Barta's bound for the XY model on a polyhedron of 20 triangles and 6 quadrilaterals

For 18 spins 1/2, H = Σ (−SᵢˣSⱼˣ − SᵢʸSⱼʸ) over 42 bonds: the path 1–2–…–18, 1–3, 1–5, 1–6, 2–4, 2–6, 3–5, 4–6, 4–9, 4–11, 5–7, 5–9, 6–11, 7–12, 8–13, 8–16, 10–16, 10–18, 12–18, 13–15, 13–16, 13–18, 14–17, 14–18, 15–17, 16–18. Bound the lowest energy E with total Sᶻ = 0, and the step from E to the lowest energy with Sᶻ = 1.

Bounds are rounded outwards (lower ones down, upper ones up) unless marked “about”, and the stars' minima are rounded down. Errors and the step's range come from the printed bounds.

Every exchange element is −1/2, though the graph has odd loops, so E ≥ min Hψ/ψ for any ψ > 0 on the 48,620 configurations with 9 spins down. If a counts antiparallel bonds, ψ = 1 has Hψ/ψ = −0.5a. As a is at most 30 and averages 42×2×9×9/(18×17) = 378/17, −15 ≤ E ≤ −11.117.

Take ψ = tᵃ with t = 1.09. Exchanging an antiparallel bond's spins adds −½t^(the change in a) to the diagonal energy. The worst configuration at each a:
a | configurations | down spins of the worst | Hψ/ψ
30 | 170 | {1,4,5,6,8,10,12,14,15} | −½(8 + 12t⁻² + 4t⁻⁴ + 6t⁻⁶) ≥ −12.256
28 | 1548 | {2,3,5,7,10,11,13,14,16} | −½(t² + 6 + 21t⁻²) ≥ −12.432
26 | 5898 | {1,2,6,8,9,10,12,14,15} | −½(6t² + 9 + 8t⁻² + 3t⁻⁴) ≥ −12.494
24 | 12,244 | {1,5,6,8,10,11,13,14,15} | −½(11t² + 6 + 7t⁻²) ≥ −12.481
22 | 13,680 | {1,2,6,8,9,11,13,14,15} | −½(2t⁴ + 12t² + 6 + 2t⁻²) ≥ −12.382
20 | 9324 | {2,4,6,8,9,11,13,14,15} | −½(4t⁴ + 16t²) ≥ −12.328
18 | 3932 | {4,5,6,7,9,11,14,15,17} | −½(12t⁴ + 6t²) ≥ −12.034
16 | 1200 | {4…11,14} | −½(12t⁴ + 4) ≥ −10.470
14 | 354 | {4…9,11,12,13} | −½(2t⁶ + 8t⁴ + 4t²) ≥ −9.700
12 | 208 | {4…12} | −½(12t⁴) ≥ −8.470
10 | 42 | {1,2,4…9,11} | −½(2t⁶ + 2t⁴ + 4t² + 2) ≥ −6.465
8 | 12 | {1…7,9,10} | −½(6t⁴ + t² + t⁻²) ≥ −5.250
6 | 8 | {1…9} | −½(6t⁶) ≥ −5.032
So E ≥ −12.494. Raising t worsens the row a = 24, and lowering it a = 26. Numerically, those values of a hold 33% and 26% of the true state's weight.

For comparison, a star of d bonds with Sᶻ = m has its lowest level at −Δ/4 − ½√((d+1)²/4 + (Δ² − 1)m²) if |m| ≤ (d − 1)/2, where Δ = 0 is the zz coupling. Its polarized states, at Δd/4, lie higher. H is half the sum of the stars of 4 and 6 bonds around every site, with the minima −½√(2.5² − 1×0.5²) and −½√(3.5² − 1×0.5²), so E ≥ ½(−12×1.225 − 6×1.733) = −12.549.

The eigenvector certifies −11.75675 ≤ E ≤ −11.75674. Barta's and Rayleigh's bounds, each optimized, with parameters counted after symmetry and errors relative to that upper end:
  tᵃ (1 parameter, 0.1 s): −12.490 (6.2%) and −11.619 (1.2%)
  a factor per bond (5 parameters, 0.2 s): −12.432 (5.7%) and −11.636 (1.0%)
  + pairs at distance 2 (12 parameters, 0.5 s): −11.967 (1.8%) and −11.7538 (0.025%)
  + all pairs (18 parameters, 0.4 s): −11.912 (1.3%) and −11.7555 (0.011%)
Rayleigh's best t is about 1.132, and at its unrounded value Barta's bound is about −13.7.

With 8 spins down, such functions give [−11.784, −11.6103]. So by them alone the step lies between −11.784 + 11.7555 = −0.0285 and −11.6103 + 11.912 = 0.3017, which doesn't even show its sign. That sector's eigenvector certifies [−11.61179, −11.61178], and the two eigenvectors narrow the difference to [0.14495, 0.14497].